The equation of state of the Hubbard model on the dimerized zigzag ladder

Spin-½ electrons move on an infinite one-dimensional lattice with sites A and B in each cell. Each cell's bonds, with the far end's cell offset in brackets, are of three types:
  α (strong): A–B, with t = 1
  β (weak): B–A(1), with t = 0.5
  γ (second neighbours): A–A(1), B–B(1), with t = −0.5
Each site has four bonds.

  H = −Σ_bonds t T_ij + Σ_sites U d_i,

with T_ij = Σ_σ (c†_iσ c_jσ + h.c.), n_i = n_i↑ + n_i↓ and d_i = n_i↑ n_i↓. Here U = 16. Let e(n) be the ground-state energy per site at n electrons per site. What do bounds on it prove about the chemical potential, the charge gap at n = 3/2 and phase separation?

Bounds are rounded outwards (lower ones down, upper ones up), and the lines' intercepts down; a tiny safety margin can shift even round values. Percentages come from the printed numbers.

Lower bounds come from Anderson's argument. In a symmetry-averaged state equivalent terms have equal means, so one cell of H − μ Σ n_i has the same mean as any cluster operator h with the same total coefficient for each type of term. That mean is at least the lowest level of h over all particle numbers. All sites are equivalent. The coefficients are optimized on the sites A0 B0 A1 B1, and then on A0 B0 A1 B1 A2 B2 A3 B3, there with T_ij and S_i·S_j allowed on further pairs (S_i the spin at i), in 12 s a point. Sites are named by position, so B1 is site B of cell 1. Upper bounds are from matrix-product states of bond dimension up to 56. The gap between the two is given relative to the energy that the upper bound gains over uncorrelated sites, filled at random so as to minimize just the on-site terms.

At n = 3/2, with sites numbered from 1 as listed, the coefficients on four sites, at μ = 17.15, round to
  h = −(T_12 + T_34)/2 − 0.5 T_23 + (T_13 + T_24)/2 + 11.88(d_1 + d_4)/2 + 20.12(d_2 + d_3)/2 − 12.92(n_1 + n_4)/2 − 21.38(n_2 + n_3)/2.
With 0, 1, 2, … electrons the lowest levels are about 0.00, −11.19, −21.65, −28.32, −34.68, −36.35, −37.338, −37.294, −36.60. The proved minimum gives e ≥ [−37.3376 + 17.15 × 3]/2 = 7.0562.

The table's other lower bounds, including all those on 8 sites, come from separate certificates that are not shown. Unless stated otherwise, what follows uses the better lower bound in each row. Each certificate holds at every density, as a line of slope μ below e(n).
n | lower bound, 4 sites | lower bound, 8 sites | upper bound | uncorrelated sites | gap | the better bound's line
1/4 | −0.3751 | −0.3610 | −0.3487 | 0 | 3.5% | −0.0828 − 1.113n
1/2 | −0.6163 | −0.5706 | −0.5559 | 0 | 2.6% | −0.3336 − 0.474n
3/4 | −0.6276 | −0.5280 | −0.5013 | 0 | 5.3% | −1.1805 + 0.87n
1 | −0.1808 | −0.1462 | −0.1460 | 0 | 0.14% | −7.5702 + 7.424n
5/4 | 3.3020 | 3.4047 | 3.4393 | 4.0000 | 6.2% | −15.0578 + 14.77n
3/2 | 7.0562 | 7.2207 | 7.2617 | 8.0000 | 5.6% | −17.1318 + 16.235n
7/4 | 11.3749 | 11.4328 | 11.4643 | 12.0000 | 5.9% | −19.908 + 17.909n
Exactly, e(0) = 0 and e(2) = 16.

Since e is convex, its slopes on either side of n lie between those of any chords to a lower and a higher density. The best chords give:
  n = 1/4: μ ≥ (−0.3610 − 0)/0.25 ≥ −1.45 and μ ≤ (−0.5559 + 0.3610)/0.25 ≤ −0.77
  n = 1/2: μ ≥ (−0.5706 + 0.3487)/0.25 ≥ −0.89 and μ ≤ (−0.5013 + 0.5706)/0.25 ≤ 0.28
  n = 3/4: μ ≥ (−0.5280 + 0.5559)/0.25 ≥ 0.11 and μ ≤ (−0.1460 + 0.5280)/0.25 ≤ 1.53
  n = 1: μ ≥ (−0.1462 + 0.5013)/0.25 ≥ 1.42 and μ ≤ (3.4393 + 0.1462)/0.25 ≤ 14.35
  n = 5/4: μ ≥ (3.4047 + 0.1460)/0.25 ≥ 14.20 and μ ≤ (7.2617 − 3.4047)/0.25 ≤ 15.43
  n = 3/2: μ ≥ (7.2207 − 3.4393)/0.25 ≥ 15.12 and μ ≤ (11.4643 − 7.2207)/0.25 ≤ 16.98
  n = 7/4: μ ≥ (11.4328 − 7.2617)/0.25 ≥ 16.68 and μ ≤ (16 − 11.4328)/0.25 ≤ 18.27
The charge gap at n = 3/2, the jump of the slope, is at most 16.98 − 15.12 = 1.86. Chords cannot show that it is positive.

If two densities coexist, e is linear between them. That rules out these pairs, and any that enclose them:
  0 and 1/2: mixed with weights 1/2 and 1/2, they have energy at least −0.2853, but e(1/4) ≤ −0.3487;
  1/4 and 3/4: mixed with weights 1/2 and 1/2, they have energy at least −0.4445, but e(1/2) ≤ −0.5559;
  1/2 and 1: mixed with weights 1/2 and 1/2, they have energy at least −0.3584, but e(3/4) ≤ −0.5013;
  3/4 and 5/4: mixed with weights 1/2 and 1/2, they have energy at least 1.4383, but e(1) ≤ −0.1460;
  1 and 3/2: mixed with weights 1/2 and 1/2, they have energy at least 3.5372, but e(5/4) ≤ 3.4393;
  5/4 and 7/4: mixed with weights 1/2 and 1/2, they have energy at least 7.4187, but e(3/2) ≤ 7.2617;
  3/2 and 2: mixed with weights 1/2 and 1/2, they have energy at least 11.6103, but e(7/4) ≤ 11.4643.

At a given μ the density minimizes e − μn. A line a + sn and a trial value Φ of e − μn then require a + (s − μ)n ≤ Φ.
  At μ = 2.5 the state with n = 1 reaches −2.6460, so n ≥ (−2.6460 + 1.1805)/(0.87 − 2.5) ≥ 0.89 and n ≤ (−2.6460 + 7.5702)/(7.424 − 2.5) ≤ 1.01.
  At μ = 6.5 the state with n = 1 reaches −6.6460, so n ≥ (−6.6460 + 1.1805)/(0.87 − 6.5) ≥ 0.97 and n ≤ (−6.6460 + 7.5702)/(7.424 − 6.5) ≤ 1.01.
  At μ = 10.5 the state with n = 1 reaches −10.6460, so n ≥ (−10.6460 + 7.5702)/(7.424 − 10.5) ≥ 0.99 and n ≤ (−10.6460 + 15.0578)/(14.77 − 10.5) ≤ 1.04.
  At μ = 14 the state with n = 1 reaches −14.1460, so n ≥ (−14.1460 + 7.5702)/(7.424 − 14) ≥ 0.99 and n ≤ (−14.1460 + 15.0578)/(14.77 − 14) ≤ 1.19.